A spin glass with local fields on the diamond lattice, repeating every 16 sites

The infinite diamond lattice has sites (0,0,0), (1,1,1), repeated with periods (2,2,0), (2,0,2) and (0,2,2), with metric R² = x² + y² + z². Spins σ = ±1 have H = −Σ J σσ′ − Σ η σ, with bonds on the pairs at R² = 3. The couplings have periods (4,4,0), (4,0,4) and (0,4,4). A cell's sites are a (0,0,0), b (2,2,0), c (1,1,1), d (3,3,1), e (2,0,2), f (0,2,2), g (4,2,2), h (2,4,2), i (3,1,3), j (1,3,3), k (5,3,3), l (3,5,3), m (2,2,4), n (4,4,4), o (3,3,5), p (5,5,5). Two letters name a bond, which may cross into the next cell. Unless listed, J = 1 and η = 0.

Sample 1: J = −1 on cf, im, mo; η = −1 on o; η = 1 on h, m; η = −2 on e, l.
Sample 2: J = −1 on fl, gk, hl, mo, np; η = −1 on j, o; η = 1 on e, i; η = 2 on g.
Sample 3: J = −1 on ad, bc, bl, mo; η = −1 on h, i; η = −2 on b; η = 2 on d.
Sample 4: J = −1 on aj, bd, cf, eo, gp, hp; η = −1 on b, f, k; η = 1 on i, n; η = 2 on g.

Bound each sample's ground-state energy per cell, E₀, over all configurations of the infinite lattice.

Per cell, E = −S + 2W, where S is the sum of the strengths |J| and |η|, and W is that sum over the broken (positive) terms. A loop with a negative product of J, or a path [a…b] with a negative product of J and its two end fields, must break one of these terms. If such loops and paths are weighted so that those through each term add to at most its strength, their total weight is at most W. Those tried here repeat no letter, paths have at most 6 terms, and loops must close in the infinite lattice.

Sample 1 has S = 39. Its shortest candidate has 3 terms ([hl]), and the best weights give W ≥ 1. Breaking hl in every cell would pay for it, but gives [ecfo] no break. Allowing up to 5, 6 terms (16, 68 candidates) gives 3, 4.
The certificate puts weight 1 on [hl], [ecfl], [mpno], dgimjh. So E₀ ≥ −39 + 2·4 = −31.
Setting σ = +1 only on m breaks cf, jm, mp, h (a single letter is a field), so W = 4 and E₀ = −31. The shortest loops and paths proved 25% of W. A ground state can break terms with spare strength only at zero density, and here these are ac, ad, ai, aj, bc, bd, bk, bl, ei, ek, eo, fj, fo, gk, gp, hp, kn, ln, mo, e.

Sample 2 has S = 38. Its shortest candidate has 3 terms ([eo]), and the best weights give W ≥ 1. Breaking eo in every cell would pay for it, but gives [ekg] no break. Allowing up to 4, 5, 6 terms (6, 23, 65 candidates) gives 5/2, 3, 6.
The certificate puts weight 1/2 on [eo], [imj], [gpmj], [gkei], [gieo], acfomi, acblhj, bdhpnk, bdgpnl, ceknlf, flhpmo, [ecbkg]. So E₀ ≥ −38 + 2·6 = −26.
Setting σ = −1 only on b, k, l, n, o breaks bc, bd, ek, eo, fo, j, so W = 6 and E₀ = −26. The shortest loops and paths proved 17% of W. Strength is spare on ad, ai, aj, dg, dh, fj, gi, hj, no.

Sample 3 has S = 38. Its shortest candidates have 3 terms ([bd], [dh]), and the best weights give W ≥ 2. Breaking bd, dh in every cell would pay for these, but gives [blh] no break. Allowing up to 4, 5, 6 terms (4, 11, 43 candidates) gives 3, 3, 6.
The certificate puts weight 1 on [bd], [blh], [dgi], aceomj, adhpmi, bcfonk. So E₀ ≥ −38 + 2·6 = −26.
Setting σ = +1 only on d breaks bc, bd, bl, dg, dh, mo, so W = 6 and E₀ = −26. The shortest loops and paths proved 33% of W. Strength is spare on ei, ek, fj, fl, gk, gp, hj, ln, np.

Sample 4 has S = 39. Its shortest candidates have 3 terms ([gk], [kn]), and the best weights give W ≥ 1. Breaking k in every cell would pay for these, but gives [bln] no break. Allowing up to 4, 5, 6, 8 terms (11, 26, 86, 110 candidates) gives 3, 7/2, 27/4, 7.
The certificate puts weight 1 on [gk]; 1/2 on [bkn], [gpn], [fjmi], [fomi], acflhd, aigphj, adbkei, bceigd, ceknlf, fjhpno, [blhdg], acblnomj. So E₀ ≥ −39 + 2·7 = −25.
Setting σ = +1 only on a, c, d, e, g, i breaks bc, dh, ek, gk, hp, im, n, so W = 7 and E₀ = −25. The shortest loops and paths proved 14% of W. Strength is spare on eo, mp.

All this took 0.7 s.